Ground-state bootstrap of a loop of four Josephson junctions

Superconducting islands 1, 2 and 3 and the ground, 0, are joined by the junctions 1–0, 1–2, 2–3 (flux phase π) and 3–0. A junction of the default area, 1, has capacitance C and Josephson energy 3, in units of e²/2C. H = 4nᵀc⁻¹n + V, where c is the capacitance matrix in units of C, nⱼ = −i ∂/∂φⱼ counts Cooper pairs, with no cut-off, and
  V = −3 cos φ₁ − 3 cos φ₃ − 3 cos(φ₁ − φ₂) + 3 cos(φ₂ − φ₃).
Bound the ground energy E₀ on both sides.

Bounds, including derived ones, are rounded outwards (lower ones down, upper ones up). Gaps and growth factors come from the printed numbers.

Here c = [2, −1, 0; −1, 2, −1; 0, −1, 2], so the charging energy is 3n₁² + 4n₁n₂ + 2n₁n₃ + 4n₂² + 4n₂n₃ + 3n₃². The ground state is invariant under (φ₁, φ₂, φ₃) → (−φ₁, −φ₂, −φ₃) and (φ₁, φ₂, φ₃) → (φ₃, φ₂ + π, φ₁). For an angle θ, write i[H, θ] = 2κm with [θ, m] = i, and V′ = i[m, V]. The stationarity of m sin tθ is the recursion 2κt⟨m cos tθ m⟩ = ⟨V′ sin tθ⟩ − ½κt³⟨cos tθ⟩. For instance, at t = 1:
  θ = φ₁: κ = 3, m = (3n₁ + 2n₂ + n₃)/3, V′ = 3 sin φ₁ + sin φ₃ + sin(φ₁ − φ₂) − sin(φ₂ − φ₃)
    ⟨m cos θ m⟩ = (3 − 3⟨cos φ₁⟩ + ⟨cos φ₂⟩ − 3⟨cos 2φ₁⟩ − ⟨cos(φ₁ + φ₃)⟩ + ⟨cos(φ₁ − φ₃)⟩ − ⟨cos(2φ₁ − φ₂)⟩ + ⟨cos(φ₁ + φ₂ − φ₃)⟩ − ⟨cos(φ₁ − φ₂ + φ₃)⟩)/12
  θ = φ₁ − φ₂: κ = 3, m = (n₁ − 2n₂ − n₃)/3, V′ = sin φ₁ − sin φ₃ + 3 sin(φ₁ − φ₂) + sin(φ₂ − φ₃)
    ⟨m cos θ m⟩ = (3 + ⟨cos φ₂⟩ − ⟨cos(φ₁ − φ₃)⟩ − 3⟨cos(φ₁ − φ₂)⟩ − ⟨cos(2φ₁ − φ₂)⟩ + ⟨cos(φ₁ − φ₂ + φ₃)⟩ − ⟨cos(φ₁ − φ₂ − φ₃)⟩ − 3⟨cos(2φ₁ − 2φ₂)⟩ + ⟨cos(φ₁ − 2φ₂ + φ₃)⟩)/12

For a real periodic F, H is the local energy ε = (H exp F)/exp F plus a positive form in the operators ∂ⱼ − ∂ⱼF. Take
  F = 0.5 cos φ₁ + 0.5 cos φ₃ + 0.5 cos(φ₁ − φ₂) − 0.5 cos(φ₂ − φ₃)
  ∂₁F = −0.5 sin φ₁ − 0.5 sin(φ₁ − φ₂)
  ∂₂F = 0.5 sin(φ₁ − φ₂) + 0.5 sin(φ₂ − φ₃)
  ∂₃F = −0.5 sin φ₃ − 0.5 sin(φ₂ − φ₃)
  ε = −1.5 − 1.5 cos φ₁ − 1.5 cos φ₃ + 0.375 cos 2φ₁ + 0.25 cos(φ₁ + φ₃) − 1.5 cos(φ₁ − φ₂) + 1.5 cos(φ₂ − φ₃) + 0.375 cos 2φ₃ + 0.25 cos(2φ₁ − φ₂) − 0.25 cos(φ₁ + φ₂ − φ₃) + 0.25 cos(φ₁ − φ₂ − φ₃) − 0.25 cos(φ₂ − 2φ₃) + 0.375 cos(2φ₁ − 2φ₂) − 0.25 cos(φ₁ − 2φ₂ + φ₃) + 0.375 cos(2φ₂ − 2φ₃)
A sum of squares proves ε ≥ −4.4, so E₀ ≥ −4.4.

At level L, an operator O combines products of up to L of V's exponentials, and of up to L − 1 with one nⱼ. Every state has ⟨O†O⟩ ≥ 0, and the ground state is stationary and has ⟨O†[H, O]⟩ ≥ 0 too. The least and greatest ⟨H⟩ that they allow bound E₀, by exactly checked semidefinite duals. The gap is from the lower bound to the best trial energy, relative to the energy gained from V, −E₀ ≈ 3.54.

L | operators | lower, from ⟨O†O⟩ alone | lower | upper | gap | seconds
1 | 12 | −4.51 | −4.07 | none | 0.15 | 0.1
2 | 62 | −3.605 | −3.557 | −1.85 | 0.0042 | 1

Trial states give E₀ ≤ −2.27 (a product state) and E₀ ≤ −3.542 (all |nⱼ| ≤ 9). The bootstrap's upper bound can't pass about −3.05, the ground energy with n shifted by (0, 0.5, 0), whose commutators are the same. With constraints left out at level 2:

restriction | lower | distance from the best trial energy grows by
no exponential multiplies an nⱼ | −3.636 | ×6.3
only multiples of one term's angle | −3.579 | ×2.5
⟨O†[H, O]⟩ ≥ 0 only at level 1, stationarity kept | −3.602 | ×4.0
no product of two exponentials | −3.67 | ×8.5
no new operator uses φ₁ or φ₃ | −3.75 | ×14

The constraints bound other means too. The last two columns are uncertified.

mean of | certified at level 2, with ⟨H⟩ ≤ the trial energy | an optimum of ⟨O†O⟩ ≥ 0 at level 1 | product state
cos φ₁ | [0.407, 0.466] | 0.50 | 0.61
cos(φ₁ − φ₂) | [0.407, 0.466] | 0.50 | 0 within 10⁻⁴
n₁² | [0.268, 0.302] | 0.25 | 0.23
n₁n₂ | [−0.161, −0.125] | −0.12 | 0 within 10⁻⁴

O = sin φ₁ − sin φ₃ − sin(φ₁ − φ₂) + sin(φ₂ − φ₃) has zero mean, ⟨O[H, O]⟩ ≤ 5.176 and ⟨O²⟩ ≥ 3.163, so E₁ − E₀ ≤ 1.637 (diagonalization gives 1.318). With a flux phase of 0 on junction 2–3 instead, level 2 and a trial state put E₀ in [−5.314, −5.279], lower by at least 1.72. With a flux phase of π/2 on junction 2–3 instead, level 2 and a trial state put E₀ in [−4.721, −4.689], lower by at least 1.13. Second-order perturbation theory gives −6.00, which is provably too low. The harmonic approximation min V + ½Σω, with min V ≈ −8.485 and ω ≈ 4.12, 4.12, 4.12, gives −2.305, which is provably too high.